Bosons with frustrated hopping on the triangular lattice at filling 2/3

Each site of the infinite triangular lattice holds any number of bosons, n = b†b. A site has 6 neighbours.
H = Σ_⟨ij⟩ K_ij + Σ u_i, with K_ij = b_i†b_j + h.c. and u = 5n(n − 1).
Bound e, the lowest energy per site at mean density ⟨n⟩ = 2/3.

Bounds and percentage ranges are rounded outwards (lower ends down, upper ends up). Gaps and other percentages come from the printed numbers.

Anderson's bound writes H as a sum of overlapping cluster Hamiltonians h, each at least its lowest level. A chemical potential handles the density: replacing u by v = u + 2n shifts e by 4/3. Each h conserves N = Σ n, so small N can be diagonalized (levels at or near the minimum are rounded down, to certified floors). For the tail of large N, h is bounded by a sum of one-site floors, since ±K_ij ≤ n_i + n_j.
A bond has h = K₁₂ + (1/6)(v₁ + v₂). On |0, 2⟩, |1, 1⟩, |2, 0⟩ it is [7/3, √2, 0; √2, 2/3, √2; 0, √2, 7/3]. For N = 0…2 the lowest levels are 0, −0.6667, −0.6667. For whole n the floor is (5/6)n² − 1.5n ≥ n − 5/3 on each end, so h ≥ N − 10/3, which is at least −0.3334 from N = 3 on. So e ≥ −4/3 + 3 × (−0.6667) ≥ −3.334.

Trial states bound e from above. The best Gutzwiller product of one-site states that was found has probabilities P(0), P(1), … ≈ 0.371, 0.592, 0.036, 0.001, <0.001, … with |⟨b⟩| = 0.68; its phases are optimized over a 3-site cell. From its unrounded amplitudes, on-site energy 0.3785 and hopping −1.4019 give e ≤ −1.023. Products of clusters of 2 sites, holding 1/6 of the bonds, give −1.038. Those of 3 sites, holding 1/3 of the bonds, give −1.052.

In the table, a cluster's bonds first have equal weights within a class, each with its share of its ends. Then each u, n and bond gets its own weight. The chemical potential is optimized for every entry. Sectors up to the listed N are certified one by one. Gaps from the reweighted bounds to −1.052 are relative to T = 1.41, the size of the hopping energy in the cluster product.
clusters | sites | N ≤ | states in the largest sector | e ≥ (equal) | e ≥ (reweighted) | gap | seconds
bonds | 2 | 24 | 25 | −3.334 | −3.334 | 162% | 0.2
pairs of adjacent bonds | 3 | 5 | 21 | −3.231 | −3.221 | 154% | 0.1
triangles | 3 | 5 | 21 | −1.421 | −1.421 | 26% | 0.06
two triangles on one bond | 4 | 7 | 120 | −1.805 | −1.340 | 20% | 0.3

Once averaged over the lattice's symmetries, a state has the same ⟨n⟩, ⟨u⟩ and ⟨K⟩ throughout each class, and reweighting exploits that. The optimum of the equally weighted two triangles on one bond has these uncertified averages:
part | averages | its best share of the class's u or K
α: 2 sites of degree 2 | ⟨n⟩ = 0.74, ⟨u⟩ = 0.78 | 0.41
β: 2 sites of degree 3 | ⟨n⟩ = 0.62, ⟨u⟩ = 0.16 | 0.59
4 bonds α–β | ⟨K⟩ = −1.09 | 0.67
1 bond β–β | ⟨K⟩ = 0.67 | 0.33
After reweighting, ⟨u⟩ = 0.29 on sites and ⟨K⟩ = −0.54 on bonds. Leaving the weights of n, of u or of the bonds unoptimized gives −1.373, −1.340 or −1.717. With all weights free, also making equivalent sites agree on every P(n) up to n = 4 gives −1.339. At the reweighted optimum (−1.340) the 4-site cluster has N = 2 and 3 with weights 0.33 and 0.67, and P(n) ≈ 0.362, 0.610, 0.027, 0.001, <0.001, … on a site of degree 3, against 0.368, 0.597, 0.034, 0.001, <0.001, … in the cluster product. Thus −1.339 ≤ e ≤ −1.052, and the Gutzwiller bound is too high by 2.0% to 23% of T.

With the hopping scaled by s, using reweighted two triangles on one bond:
s | e ≥ | Gutzwiller e ≤ | its largest |⟨b⟩|
1/4 | −0.258 | −0.185 | 0.52
1/2 | −0.579 | −0.414 | 0.58
3/4 | −0.944 | −0.694 | 0.64
5/4 | −1.758 | −1.391 | 0.72
3/2 | −2.191 | −1.787 | 0.74
2 | −3.091 | −2.634 | 0.76
As e is concave in s, the true hopping energy at s = 1 is at least (−3.091 + 1.052)/1 = −2.039 and at most (−1.052 + 0.258)/0.75 < −1.058.